Frustrating spins 1/2 and 1 on a butterfly with four outer sites

Sites 1, 2, 5, 6, 7, 8 have spin s = 1/2; sites 3, 4 have spin s = 1. H = Σ J Sᵢ·Sⱼ over 13 bonds:
J = 4 on 1–3, 1–4, 2–3, 2–4
J = 1 on 1–5, 1–6, 2–7, 2–8
J = x on 1–2, 3–5, 3–7, 4–6, 4–8
As x rises from 0, bound the first point x* at which the ground state's total spin changes.

Bounds are rounded outwards (lower ones down, upper ones up), and the intercepts and slopes of the states' lines are rounded up. Percentages come from the printed bounds.

Write H = A + xB. For x ≤ 0, Lieb–Mattis applies to the sublattices {1,2} and {3…8}, of spins 2×1/2 = 1 and 2×1 + 4×1/2 = 4, so S = 3. Let E be the lowest energy with S = 3, and F that of the other 5 sectors. Certified diagonalization (<0.1 s) gives, at x = 0:
S | multiplets | energy ≥ | slope ⟨B⟩ ≤
0 | 19 | −11.544 | −1.259
1 | 43 | −12.056 | 0.239
2 | 40 | −12.342 | 1.071
3 | 22 | −12.635 | 1.941
4 | 7 | −3.714 | 2.005
5 | 1 | 8.999 | 2.251

Split B into solvable pieces, with S(…) summing spins:
  S₃·S(5,7) ≥ −1×(1 + 1) = −2; likewise S₄·S(6,8)
  S₁·S₂ ≥ −(1/2)×(1/2 + 1) = −0.75
So B ≥ −2×2 − 0.75 = −4.75. By Weyl, F ≥ −12.342 − 4.75x while E's state at x = 0 gives E ≤ −12.634 + 1.941x, so x* ≥ 0.292/6.691 ≥ 0.0436.

E and F are concave, so they lie above their chords and below their states' lines ⟨A⟩ + x⟨B⟩. The spin holds while one of E's lines is under F's chords, and has changed once one of F's lines is under E's chords. A coarse scan first finds the spin changed at x = 0.5, so start there.
x = 0.5: E ≥ −11.684 with line −12.613 + 1.862x, and F ≥ −12.323 (S = 1) with line −11.244 − 2.154x.
  −12.634 + 1.941x minus F's chord is −0.292 at 0 and 0.6595 at 0.5, so x* ≥ 0.5×0.292/0.9515 ≥ 0.15.
  −11.244 − 2.154x minus E's chord is 1.391 at 0 and −0.637 at 0.5, so x* ≤ 0.5×1.391/2.028 ≤ 0.35.
x = 0.2: E ≥ −12.25 with line −12.631 + 1.912x, and F ≥ −12.13 (S = 2) with line −12.339 + 1.054x.
  [0, 0.2] is safe: at worst, at 0.2, −12.248 < −12.130.
  −12.631 + 1.912x minus F's chord is −0.1186 at 0.2 and 0.648 at 0.5, so x* ≥ 0.2 + 0.3×0.1186/0.7666 ≥ 0.246.
  −11.244 − 2.154x minus E's chord is 0.5752 at 0.2 and −0.637 at 0.5, so x* ≤ 0.2 + 0.3×0.5752/1.2122 ≤ 0.343.
x = 0.3: E ≥ −12.059 with line −12.627 + 1.897x, and F ≥ −12.025 (S = 2) with line −12.337 + 1.045x.
  [0.2, 0.3] is safe: at worst, at 0.3, −12.057 < −12.025.
  −12.627 + 1.897x minus F's chord is −0.0329 at 0.3 and 0.6445 at 0.5, so x* ≥ 0.3 + 0.2×0.0329/0.6774 ≥ 0.309.
  −11.244 − 2.154x minus E's chord is 0.1688 at 0.3 and −0.637 at 0.5, so x* ≤ 0.3 + 0.2×0.1688/0.8058 ≤ 0.342.
x = 0.35: E ≥ −11.965 with line −12.624 + 1.888x, and F ≥ −12.008 (S = 1) with line −11.363 − 1.839x.
  −12.627 + 1.897x minus F's chord is −0.0329 at 0.3 and 0.04495 at 0.35, so x* ≥ 0.3 + 0.05×0.0329/0.07785 ≥ 0.321.
  −11.363 − 1.839x minus E's chord is 0.1443 at 0.3 and −0.04165 at 0.35, so x* ≤ 0.3 + 0.05×0.1443/0.18595 ≤ 0.339.
x = 0.33: E ≥ −12.0021 with line −12.6261 + 1.8912x, and F ≥ −11.993 (S = 2) with line −12.3366 + 1.0415x.
  [0.3, 0.33] is safe: at worst, at 0.33, −12.002 < −11.993.
  −12.6261 + 1.8912x minus F's chord is −0.009004 at 0.33 and 0.04382 at 0.35, so x* ≥ 0.33 + 0.02×0.009004/0.052824 ≥ 0.3334.
  −11.363 − 1.839x minus E's chord is 0.03223 at 0.33 and −0.04165 at 0.35, so x* ≤ 0.33 + 0.02×0.03223/0.07388 ≤ 0.3388.
x = 0.34: E ≥ −11.9832 with line −12.6255 + 1.8895x, and F ≥ −11.9925 (S = 1) with line −11.6944 − 0.8763x.
  −12.6261 + 1.8912x minus F's chord is −0.009004 at 0.33 and 0.009408 at 0.34, so x* ≥ 0.33 + 0.01×0.009004/0.018412 ≥ 0.3348.
  −11.6944 − 0.8763x minus E's chord is 0.018521 at 0.33 and −0.009142 at 0.34, so x* ≤ 0.33 + 0.01×0.018521/0.027663 ≤ 0.3367.
x = 0.336: E ≥ −11.9907 with line −12.6257 + 1.8902x, and F ≥ −11.9902 (S = 1) with line −11.8833 − 0.3178x.
  [0.33, 0.336] is safe: at worst, at 0.336, −11.9906 < −11.9902.
  −12.6261 + 1.8912x minus F's chord is −0.0004568 at 0.336 and 0.009408 at 0.34, so x* ≥ 0.336 + 0.004×0.0004568/0.0098648 ≥ 0.3361.
  −11.8833 − 0.3178x minus E's chord is 0.0006192 at 0.336 and −0.008152 at 0.34, so x* ≤ 0.336 + 0.004×0.0006192/0.0087712 ≤ 0.3363.

So 0.3361 ≤ x* ≤ 0.3363. The width is 0.060% of the lower end, and Weyl's bound reached 13% of that end. To first order in x, S = 2 would cross at (−12.342 + 12.635)/(1.941 − 1.071) ≈ 0.337. Classical spins start to cant near 0.442. Further diagonalization finds a ground state with S = 1 at x = 0.337, 0.5, 1, 1.5, 2, 3 and 5; S = 0 at x = 10.